Bounds on ⟨1/r₂⟩ and ⟨p₁·p₂⟩ in the lowest S state of charges −2, −1, +4 with masses 4, 3, ∞

Particles 1, 2 and 3 have charges −2, −1, +4 and masses 4, 3, ∞, and move in continuous space. With ħ = 1,
H = p₁²/8 + p₂²/6 − 8/r₁ − 4/r₂ + 2/r₁₂,
where r₁ and r₂ are measured from particle 3.
The S sector has L = 0 and even parity. Enclose ⟨1/r₂⟩ and ⟨p₁·p₂⟩ in the lowest S state of the exact problem.

Bounds and intervals are rounded outwards (lower ends down, upper ends up), but coefficients to the nearest. Percentages come from the printed bounds.

Let E(h) be the sector's lowest level for H + hO. The exact state of H is a trial function for it, so E(h) ≤ E(0) + h⟨O⟩, and for h > 0
(E(h) − E(0))/h ≤ ⟨O⟩ ≤ (E(0) − E(−h))/h.
Both sides need lower bounds on E(±h), but only an upper bound on E(0), which Rayleigh–Ritz gives. The lower bounds are Temple's E ≥ ⟨H⟩ − σ²/(ρ − ⟨H⟩), with σ² the variance of Lehmann's optimal function. The number ρ bounds the second level of H ± hO from below. It comes from a comparison atom with a fixed centre, by Bazley's projection, which replaces 1/r₁₂ by the inverse of the matrix of r₁₂ on a few hydrogenic states. If each energy is enclosed to within δ, then for small h the interval's width is about |E″|h + 2δ/h, and the two errors balance at h = √(2δ/|E″|). There is no bound where no trial function gets below ρ at one of ±h.

O = 1/r₂ in the S state. The functions are
ψ = P(Ω) exp(−32r₁ − 10r₂) + P(Ω − 1) exp(−54r₁ − 54r₂),
where each P(n) is any polynomial of degree n in r₁, r₂, r₁₂ (absent for n < 0).
h | ⟨O⟩ at Ω = 3 (30 terms, 0.2 s) | ⟨O⟩ at Ω = 4 (55 terms, 0.7 s) | ⟨O⟩ at Ω = 6 (140 terms, 6 s)
0.2 | [6.1, 8.1] | [6.62, 7.52] | [6.69, 7.44]
0.06 | [5.0, 9.2] | [6.72, 7.42] | [6.94, 7.18]
0.02 | [1, 14] | [6.3, 7.9] | [7.014, 7.113]
0.006 | [−13, 27] | [4.6, 9.5] | [7.01, 7.12]
0.002 | [−53, 67] | [−1, 15] | [6.94, 7.19]
0.0006 | [−192, 206] | [−17, 31] | [6.67, 7.46]
At h = −0.02, H + hO = 0.125p₁² + (1/6)p₂² − 8/r₁ − 4.02/r₂ + 2/r₁₂. Without the repulsion its second level is 1s2s at −134.060, and projecting on 7 states gives −129.880, so ρ = −129.88. The last column's entry at h = 0.02 comes from E(−0.02) ≥ −134.99021, E(0) ≤ −134.84796 and E(0.02) ≥ −134.70768, and the others likewise from bounds that aren't shown. The Ritz functions themselves give ⟨O⟩ = 7.066, 7.063 and 7.063, uncertified. Second differences of Ritz values give |E″| ≈ 3.7, so the balance predicts h ≈ 0.087 at Ω = 4 (δ = 0.014) and h ≈ 0.011 at Ω = 6 (δ = 2.3e-4), and is quoted only where it fits the table.

O = p₁·p₂ in the S state.
h | ⟨O⟩ at Ω = 3 (30 terms, 0.2 s) | ⟨O⟩ at Ω = 4 (55 terms, 0.8 s) | ⟨O⟩ at Ω = 6 (140 terms, 8 s)
0.02 | no bound | no bound | no bound
0.006 | [−20, 54] | [0.6, 10.6] | [3.0, 4.2]
0.002 | [−59, 77] | [−4, 13] | [3.30, 3.90]
0.0006 | [−197, 214] | [−21, 29] | [3.14, 4.06]
0.0002 | [−594, 609] | [−68, 76] | [2.3, 4.9]
0.00006 | [−1982, 1997] | [−233, 242] | [−0.4, 7.6]
At h = −0.002, |p₁·p₂| ≤ (p₁² + p₂²)/2 gives H + hO ≥ 0.124p₁² + 0.16567p₂² − 8/r₁ − 4/r₂ + 2/r₁₂ (coefficients rounded). Without the repulsion its second level is 1s2s at −135.068, and projecting on 7 states gives −130.887, which rounds down to ρ = −130.89. The last column's entry at h = 0.002 comes from E(−0.002) ≥ −134.8557616, E(0) ≤ −134.8479616 and E(0.002) ≥ −134.8413601, and the others likewise from bounds that aren't shown. The Ritz functions themselves give ⟨O⟩ = 3.62, 3.58 and 3.58, uncertified. Second differences of Ritz values give |E″| ≈ 170, so the balance predicts h ≈ 0.0016 at Ω = 6 (δ = 2.3e-4), and is quoted only where it fits the table.

What follows, from the best two ends in each table.
7.014 ≤ ⟨1/r₂⟩ ≤ 7.113, a width of 1.4% of its midpoint. By Jensen's inequality ⟨r₂⟩ ≥ 0.140.
3.30 ≤ ⟨p₁·p₂⟩ ≤ 3.90, a width of 17% of its midpoint. The two momenta are provably positively correlated.